Using the spin of an open shell in a 2-RDM bound: 7 electrons in 6 orbitals of the cyanomethyl radical

The cyanomethyl radical (C₂H₂N, SMILES [CH2]C#N, with its heavy atoms numbered from the left). It lies in the yz plane. Bond lengths in Å: C2–N 1.16. We keep 7 electrons in 6 atom-centred combinations of ROHF/6-31G* orbitals of the doublet, and freeze the other 14. They are 1 = sp(N), 2 = px(C2), 3 = px(N), 4 = py(C2), 5 = py(N), 6 = px(C1).

H = Σ h_pq E_pq + ½ Σ (pq|rs)(E_pq E_rs − δ_qr E_ps), where E_pq = a_p†a_q + b_p†b_q, and a and b annihilate up and down electrons. Our bounds are for this finite model, defined by these rounded integrals, with h_pq = h_qp, (pq|rs) = (qp|rs) = (rs|pq) and all others zero. All energies are in millihartree.
h11 = −3419, h22 = −2632, h33 = −3293, h44 = −2611, h55 = −3288, h66 = −1780, h23 = −157, h26 = −103, h36 = 5, h45 = −160
(11|11) = 764, (11|22) = 323, (11|33) = 654, (11|44) = 324, (11|55) = 655, (11|66) = 180, (22|22) = 650, (22|33) = 385, (22|44) = 577, (22|55) = 374, (22|66) = 329, (33|33) = 736, (33|44) = 374, (33|55) = 662, (33|66) = 202, (44|44) = 640, (44|55) = 385, (44|66) = 322, (55|55) = 739, (55|66) = 205, (66|66) = 588
(12|12) = 5, (13|13) = 91, (14|14) = 5, (15|15) = 92, (23|23) = 8, (24|24) = 34, (25|25) = 1, (26|26) = 5, (34|34) = 1, (35|35) = 38, (36|36) = 1, (45|45) = 8, (46|46) = 1
(11|23) = −19, (11|26) = −10, (11|36) = 12, (11|45) = −22, (22|23) = −8, (22|26) = −7, (22|36) = −2, (22|45) = −7, (33|23) = −9, (33|26) = −12, (33|36) = 12, (33|45) = −11, (44|23) = −7, (44|26) = −7, (44|45) = −7, (55|23) = −9, (55|26) = −11, (55|36) = 10, (55|45) = −12, (66|23) = −9, (66|26) = −1, (66|36) = 8, (66|45) = −10
(12|13) = −12, (12|16) = −1, (13|16) = 3, (14|15) = −12, (23|26) = −1, (23|36) = −1, (23|45) = 5, (24|35) = 5, (24|46) = −1, (25|34) = 1, (26|36) = −1, (35|46) = −1, (35|56) = 1, (36|45) = −1

How cheaply can we narrow the window on the energy E of the lowest doublet, and how much comes from its spin alone? The variational 2-RDM (two-electron reduced density matrix) lower bound, or bootstrap, is a semidefinite program. Its unknowns are the one- and two-body moments (expectation values), and it minimizes ⟨H⟩ under conditions that the true state meets. The moments that it finds, the minimizer, need not be those of any state. They can be taken real, and averaged over spin rotations and the changes of orbitals' signs that leave H unchanged. For an open shell, averaging over rotations makes the program smaller but the bound weaker. We start with the sum rules ⟨N⟩ = 7, ⟨E_pq N⟩ = 7⟨E_pq⟩ and ⟨S²⟩ = ¾, and with ⟨O†O⟩ ≥ 0 for every O that removes two electrons (the P condition), adds two (Q) or moves one (G). Our plan from the start is to take the state with Sz = S in place of the average over rotations. In the first step we compare that with some cheap conditions, and then we set a target for the gap. At each later step we try further conditions, going on to larger ones, up to a limit, if none gains much. We shortlist them by their results, and from that list keep the cheapest that meets the target, or else the cheapest that gains at least three quarters as much as the best.

For orbital 1, say, α1 = a1†a1, β1 = b1†b1, α1′ = 1 − α1, n1 = E11, m1 = 2 − n1, q1 = n1 − 1, S1 is its spin, and z1 and s1 project on zero and single occupation. A configuration lists the number of electrons in each orbital. The upper bound comes from a trial state, here the lowest doublet eigenvector, at −12528.426. Its main configurations, with their weights rounded down, are 211111 35.8%, 211021 12.8%, 202111 10.3%, 211201 7.4%, 220111 6.9%, 220021 5.7%. Numbers are computed in floating point unless they are called proved. Proved bounds are rounded outwards. Unproved energies and gains can be off by 1 in their last digit, as we round them so that they add up. Working uses the printed numbers, an expectation value given without working uses the unrounded moments, and a 0 may be a small number rounded.

Step 1. P, Q and G give −12539.365, which leaves a gap of 10.939. We show a few of the moments, rounded, in units of 10⁻⁴. We mostly pick ones that differ a lot from the trial state's, or that a test below depends on.
moment | meaning | trial state | minimizer
S1·S4 | spin correlation of sp(N) and py(C2) | 0 | 5
S1·S6 | spin correlation of sp(N) and px(C1) | 0 | 18
S2·S3 | spin correlation of px(C2) and px(N) | −3775 | −3802
S2·S4 | spin correlation of px(C2) and py(C2) | 218 | 310
S2·S6 | spin correlation of px(C2) and px(C1) | −1488 | −2172
S4·S6 | spin correlation of py(C2) and px(C1) | −121 | 81
E62 | an electron from px(C2) to px(C1) | 4338 | 4669
Against the trial state, the minimizer changes the terms of H that move no electrons by −11.03. Among the others, it saves most on moving an electron from px(C2) to px(C1) (−10.16).

In this step we search separately for inequalities that involve the total spin, and reserve up to two numbered tests for them, even if other kinds of test promise more. To find the other numbered tests, we scan thousands of simple inequalities and equations at the minimizer, and pick a few that it breaks, favouring short ones with a large estimated gain.

(1) While sp(N) holds one electron, the other orbitals have spin 0 or 1, to make ½ in all. Then S1·S = ½(S² + S1² − (S − S1)²) is ¾ or −¼. So S1·S ≤ ¾ s1.
⟨S1·S⟩ = ⟨¾ s1 + S1·S2 + S1·S3 + S1·S4 + S1·S5 + S1·S6⟩ = ¾(2) + 1 + 1 + 5 + 3 + 18 = 29.5
⟨¾ s1 − S1·S⟩ = ¾(2) − 29.5 = −28, which is impossible. The trial state gives 0.

(2) Let T = S4 + S5, the spin of py(C2) and py(N), and R = S − T. They must couple to spin ½, so T·S = ½(S² + T² − R²) is 0 if T² = 0, and otherwise has these ranges: T² = ¾, −¼ to ¾; T² = 2, −½ to 1. So T² − T·S ≥ 0.
⟨T·R⟩ = ⟨S1·S4 + S2·S4 + S3·S4 + S4·S6 + S1·S5 + S2·S5 + S3·S5 + S5·S6⟩ = 5 + 310 + (−266) + 81 + 3 + (−341) + 292 + 209 = 293
With T·S = T² + T·R, ⟨T² − T·S⟩ = ⟨−T·R⟩ = −293, which is impossible. The trial state gives 42.

(3) X = α2 + α3 + α6 − 1 takes integer values, so X(X − 1) ≥ 0.
⟨½X(X − 1)⟩ = ⟨1 − α2 − α3 − α6 + α2α3 + α2α6 + α3α6⟩ = 10000 − 4934 − 5252 − 4870 + 610 + 1455 + 2881 = −110, which is impossible. The trial state gives 15.2.

Erdahl's T1 condition is ⟨O†O + OO†⟩ ≥ 0 for any sum O of products of three annihilators. The three-body terms cancel. T2 is like T1, but for products of a creator followed by two annihilators. Three sets in braces give the orbitals for each of O's three factors. Doublet or quartet limits O to that spin. We can ask that a few orbitals have a positive reduced density matrix, with only the electron numbers and spins that the other orbitals can complete. Its higher moments are new unknowns, shared with any other condition on those orbitals.
A condition's cost is its number of Lagrange multipliers: one for an equation or inequality, and r(r + 1)/2 for each spin block with r rows, which makes 2034 for P, Q and G. Its least eigenvalue is that of its matrix at the current minimizer, in the moments' units, with a row for each distinct product of operators. Its gain is the rise in the bound when we add it and solve again. A density matrix has a row for each allowed state. Higher moments are chosen to make the least eigenvalue as large as possible, even where kept conditions share them.
Instead of averaging over rotations, we can take the member |ψ⟩ of the multiplet with Sz = S. Its up and down moments are then separate unknowns, the sum rules say that N↑ − 4, N↓ − 3 and S₊ = Σ a_p†b_p annihilate it, and each block has one change in Sz instead of one spin.
To search for good orbitals for a type of condition, we estimate the gains of many choices, solve with up to three of the most promising, and list the best. Other candidates may just take the orbitals of a numbered test. In all we solve with 15 conditions, and list 11.
condition | cost | least eigenvalue | gain
(3) alone | 1 | – | 2.021
(2) alone | 1 | – | 1.957
(1) alone | 1 | – | 0.125
(1) for every choice of orbitals | 6 | – | 0.125
(2) for every choice of orbitals | 15 | – | 1.957
(3) for every choice of orbitals | 20 | – | 2.021
density matrix of {2,3,6} | 104 | −13 | 4.375
quartet T1 | 210 | −113 | 2.670
doublet T2 on {2,3,6}†{4,6}{5,6} | 231 | −177 | 2.561
density matrices of {2,3,6}, {3,4,5} and {4,5,6} | 312 | −17 | 5.912
P, Q and G for Sz = S | 5772 | – | 6.702
Taking Sz = S gains most in this table, but we put a low cap on the others' cost. Adding all of T1 instead would gain 6.729 at a cost of 2695. As planned, we take Sz = S from now on, and the gap falls to 4.237. We set a target of 0.3.

Step 2.
moment | meaning | trial state | minimizer
α3 − β3 | spin density of px(N) | 2888 | 3000
α4 − β4 | spin density of py(C2) | −217 | −90
S2·S4 | spin correlation of px(C2) and py(C2) | 218 | 301
S2·S6 | spin correlation of px(C2) and px(C1) | −1488 | −1605
S4·S5 | spin correlation of py(C2) and py(N) | −4575 | −4612

(4) In a doublet, the spins of px(C2) and px(C1) are correlated equally along every axis, since S2·S6 − 3 S2z S6z has spin 2, which can't couple ½ to ½.
⟨S2·S6 − 3 S2z S6z⟩ = ⟨−½ α2α6 + ½ β2α6 + ½ α2β6 − a2†b6†b2a6 − ½ β2β6⟩ = −½(3234) + ½(4913) + ½(448) − 1075 − ½(8) = −15.5, which is impossible.

(5) This tests the amplitude for moving an electron from px(C2) to px(C1) with the T2 operators u = a6†b2b3, v = a6†b4b5 and w = a6†b3b6, writing (u,v) for ⟨u†v + vu†⟩.
(u,u) = ⟨β2β3α6′ + β2′β3′α6⟩ = ⟨α6 + β2β3 − β2α6 − β3α6⟩ = 8860 + 23 − 4913 − 3485 = 485
(v,v) = ⟨β4β5α6′ + β4′β5′α6⟩ = ⟨α6 + β4β5 − β4α6 − β5α6⟩ = 8860 + 6 − 4111 − 4747 = 8
(w,w) = ⟨β3α6′β6 + β3′α6β6′⟩ = ⟨α6 − β3α6 + β3β6 − α6β6⟩ = 8860 − 3485 + 20 − 500 = 4895
(u,v) = ⟨b4†b5†b3b2⟩ = −12
(u,w) = ⟨−b6†b2β3 + b6†b2α6⟩ = −10 + 1560 = 1550
(v,w) = ⟨b3†b6†b5b4⟩ = 7
For O = 3u + 2v − w, (O,O) = 9(485) + 4(8) + 4895 + 12(−12) − 6(1550) − 4(7) = −180, which is impossible. The trial state gives 54. Mixing in 180/234 ≈ 77% of the trial state would repair it, so alone it can close at most that much of the gap.

(6) X = β4 + β5 − α1′ takes integer values, so X(X − 1) ≥ 0.
⟨½X(X − 1)⟩ = ⟨α1′ − α1′β4 − α1′β5 + β4β5⟩ = 46 − 26 − 41 + 6 = −15, which is impossible. The trial state gives 7.7.

Braces limit O to some orbitals. Spin-resolved P, Q and G count only the part of O|ψ⟩ whose spin equals its Sz = M ≥ 0. With O′ = [S₊, O] and O″ = [S₊, O′], its squared norm is ⟨O†O⟩ − ⟨O′†O′⟩/(2M + 2) + ⟨O″†O″⟩/(2(2M + 2)(2M + 3)). The quadrupole sum rules say that all two-body operators of spin 2 have zero expectation in a doublet.
We solve with 15 conditions, and list 12.
condition | cost | least eigenvalue | gain
(5) alone | 1 | – | 0.083
(5) with any coefficients | 6 | −14 | 0.098
density matrix of {1,6} | 26 | – | 0.024
T1 on {1,4,5} | 92 | −22 | 0.256
T2 on {1,6} | 116 | −6.1 | 0.021
quadrupole sum rules | 120 | – | 0.290
density matrix of {1,4,5} | 218 | – | 0.347
density matrices of all pairs | 390 | – | 0.079
density matrices of {1,4,5}, {2,3,6} and {3,4,5} | 654 | – | 1.066
spin-resolved Q | 786 | −33 | 0.184
spin-resolved P | 786 | −18 | 0.041
spin-resolved G | 3294 | −37 | 0.712
We keep the density matrices of {1,4,5}, {2,3,6} and {3,4,5}, and the gap falls to 3.171.

Step 3.
moment | meaning | trial state | minimizer
z1 | sp(N) empty | 29 | 40
α4 − β4 | spin density of py(C2) | −217 | −157
α5 − β5 | spin density of py(N) | 229 | 186
S2·S4 | spin correlation of px(C2) and py(C2) | 218 | 276
E31² | a pair from sp(N) to px(N) | −288 | −342

(7) The spin of px(N) can couple to sp(N) only while that holds one electron, and S1·S3 is −¾ in a singlet and ¼ in a triplet. So S1·S3 ≤ ¼ s1.
⟨¼ s1 − S1·S3⟩ = ¼(1) − 3 = −2.75, which is impossible. The trial state gives 0.

(8) In a doublet, the spins of py(N) and px(C1) are correlated equally along every axis, since S5·S6 − 3 S5z S6z has spin 2, which can't couple ½ to ½.
⟨S5·S6 − 3 S5z S6z⟩ = ⟨−½ α5α6 + ½ β5α6 + ½ α5β6 − a5†b6†b5a6 − ½ β5β6⟩ = −½(4929) + ½(4748) + ½(476) − (−49) − ½(465) = −36, which is impossible.

We solve with 32 conditions, and list 12. From a long list like this one we also drop some at random, but never the best of all.
condition | cost | least eigenvalue | gain
(7) alone | 1 | – | 0.043
(7) for every choice of orbitals | 30 | – | 0.044
T1 on {2,4,5} | 92 | −2.5 | 0.003
quadrupole sum rules | 120 | – | 0.137
spin-resolved P | 786 | −13 | 0.015
spin-resolved Q | 786 | −29 | 0.100
density matrices of {1,3,4}, {1,3,5}, {1,3,6} and {2,3,4} | 872 | – | 0.886
T2 on {4,5}†{2,3,4}{2,3,5} | 1796 | −19 | 0.153
T1 on {2,3,4,5,6} | 2660 | −36 | 0.621
spin-resolved G | 3294 | −23 | 0.377
all of T1 | 8610 | −44 | 1.084
T2 on {2,3,4,5,6}†{2,3,4,5}{2,3,4,5} | 13140 | −36 | 0.646
We keep the density matrices of {1,3,4}, {1,3,5}, {1,3,6} and {2,3,4}, and the gap falls to 2.285.

Step 4.
moment | meaning | trial state | minimizer
α3 − β3 | spin density of px(N) | 2888 | 2920
α6 − β6 | spin density of px(C1) | 8119 | 8084
S2·S4 | spin correlation of px(C2) and py(C2) | 218 | 266
S2·S5 | spin correlation of px(C2) and py(N) | −238 | −283
E31² | a pair from sp(N) to px(N) | −288 | −361
Against the trial state, the minimizer changes the terms of H that move no electrons by −3.61. Among the others, it saves most on moving a pair from sp(N) to px(N) (−0.67), then an electron from px(C2) to px(C1) (−0.65), then two electrons from sp(N) to px(C2) and px(N) (−0.34).

(9) In a doublet, the spins of px(N) and py(C2) are correlated equally along every axis, since S3·S4 − 3 S3z S4z has spin 2, which can't couple ½ to ½.
⟨S3·S4 − 3 S3z S4z⟩ = ⟨−½ α3α4 + ½ β3α4 + ½ α3β4 − a3†b4†b3a4 − ½ β3β4⟩ = −½(3159) + ½(2063) + ½(3447) − 207 − ½(1985) = −24, which is impossible.

We solve with 9 conditions, and list 8.
condition | cost | least eigenvalue | gain
quadrupole sum rules | 120 | – | 0.125
density matrix of {2,4,5} | 218 | – | 0.132
spin-resolved Q | 786 | −25 | 0.041
spin-resolved P | 786 | −1.4 | 0.002
density matrices of {1,2,3}, {1,2,4}, {1,2,6} and {2,4,5} | 872 | – | 0.321
T1 on {2,3,4,5,6} | 2660 | −27 | 0.298
spin-resolved G | 3294 | −24 | 0.196
all of T1 | 8610 | −40 | 0.678
We keep all of T1, and the gap falls to 1.607.

Step 5.
moment | meaning | trial state | minimizer
m1 | holes in sp(N) | 58 | 78
q2q4 | excess electrons in px(C2) times excess electrons in py(C2) | −885 | −943
α4 − β4 | spin density of py(C2) | −217 | −190
α5 − β5 | spin density of py(N) | 229 | 210
E31² | a pair from sp(N) to px(N) | −288 | −347

T2′ extends T2 by letting each of its two squares add its own single annihilators, on any of the same orbitals, to O.
We solve with 9 conditions, and list 8.
condition | cost | least eigenvalue | gain
quadrupole sum rules | 120 | – | 0.080
density matrix of {1,2,3} | 218 | – | 0.007
spin-resolved P | 786 | −0.12 | 0.001
spin-resolved Q | 786 | −7.7 | 0.017
density matrices of {1,2,3}, {1,2,4}, {1,2,6} and {2,4,5} | 872 | – | 0.079
spin-resolved G | 3294 | −8.3 | 0.087
T2 on {2,3,4,5} | 8432 | −3.4 | 0.024
T2′ on {2,3,4,5,6}†{2,3,5,6}{2,3,4,5,6} | 35130 | −18 | 0.903
We keep T2′ on {2,3,4,5,6}†{2,3,5,6}{2,3,4,5,6}, and the gap falls to 0.704.

In one more step we solve with 6 conditions, but the one that we would keep narrows the gap by only 6%. We stop without it.

The bound falls short of the target. All three spin-resolved conditions and the quadrupole sum rules, in place of our additions, would leave 3.061. Leaving out each addition in turn would lose 0.071, 0.126, 0.128 and 0.903. For comparison, P, Q and G for Sz = S would leave 2.348 with all of T1 at a cost of 8610, or 0.579 with all of T2′ at a cost of 109632.

For the conditions that we kept, the Lagrange multipliers write H as a constant plus terms with nonnegative expectation values (a sum-of-squares certificate, too long to print). Rounding them and the trial state, checking in exact arithmetic and rounding the result outwards proves −12529.130 ≤ E ≤ −12528.425.
Evaluating the certificate in the trial state shows where the remaining gap is, rounded so as to add up: 0.004 in P, 0.015 in Q, 0.278 in G, 0.077 in the density matrices of {1,4,5}, {2,3,6} and {3,4,5}, 0.032 in the density matrices of {1,3,4}, {1,3,5}, {1,3,6} and {2,3,4}, 0.043 in all of T1 and 0.255 in T2′ on {2,3,4,5,6}†{2,3,5,6}{2,3,4,5,6}.